Ground state of 10 particles with the Coulomb repulsion 1/r on a ring torus

10 identical classical particles lie on the torus (ρ − 2)² + z² = 1 (ρ is the distance from the z axis). Each of the 45 pairs adds v = 1/r, with r the straight-line distance. Enclose the lowest energy E₀ over all configurations.

Bounds are rounded outwards (lower ones down, upper ones up). Gaps come from the printed bounds.

The tangent in r² at r = 4.47 gives v ≥ 0.33557 − 0.0055982r² (rounded outwards). All points lie in a ball of squared radius 9, so Σ_pairs r² ≤ 900, and E₀ ≥ 10.06. A regular 10-gon at ρ = 3 has the distances 1.854, 3.527, 4.854, 5.706, 6. Unrounded, they give v = 0.539, 0.284, 0.206, 0.175, 0.167, so E₀ ≤ 12.875.

The best of 600 numerical descents (point group D5d), with its particles grouped by place on the meridian, and with distances and energies from the unrounded positions:
particles | ρ | z | azimuths φ (°) | nearest r | Σv within
5 | 2.81 | 0.587 | 0 72 144 216 288 | 2.096 | 2.449278
5 | 2.81 | −0.587 | 36 108 180 252 324 | 2.096 | 2.449278
Pairs between rows add 7.772055. The total, verified and rounded up, gives E₀ ≤ 12.67062.

Let K(x, x′) = Σ_m K_m(s, s′) cos m(φ − φ′), s being the place on the meridian. If each K_m is a positive semidefinite form in a few functions of s, then Σ_ij K, with i = j included, is a sum of squares. Subtracting it and sharing the one-body terms among the pairs gives E₀ ≥ 45 min [v − 2K(x, x′) + W(x) + W(x′)] with W = −K(x, x)/9. With functions adapted to the trial configuration above, a semidefinite program picks K at sampled positions, and the minimum is then bounded rigorously on small cells that cover all positions. Its dual, the relaxed optimum, is a pair distribution that no configuration need have. The table gives its (uncertified) particle count and mean z in zones cut midway between the rows above, omitting zones with under 0.01 and merging neighbours whose means nearly coincide. Gaps are relative to 10a|v′(a)| = 4.76, with a = 2.10 the median nearest distance.
functions for m = 0, 1, … | relaxed optimum | lower bound | gap | seconds
3 1 1 | 10 at 0.01 | 11.31 | 29% | 5.9
4 3 1 1 | 10 at 0.01 | 12.026 | 14% | 6.2
6 4 3 2 1 1 | 5.03 at 0.5, 4.97 at −0.51 | 12.6248 | 0.96% | 6.1
8 5 5 4 3 2 2 1 1 | 5 at 0.59, 5 at −0.59 | 12.66962 | 0.021% | 6.9

A harmonic costs nothing on a thin ring where its own sum vanishes. On the trial's first row of 5, the unrounded angles give Σ_ij cos m(φ − φ′) = 0, 0, 0, 0, 25, 0, 0, 0 for m = 1 to 8. Most of the best kernel's gap of 0.00100 is lost in passing from sampled positions to whole cells.

In all, 12.66962 ≤ E₀ ≤ 12.67062, a gap of 0.021% against the tangent's 55%.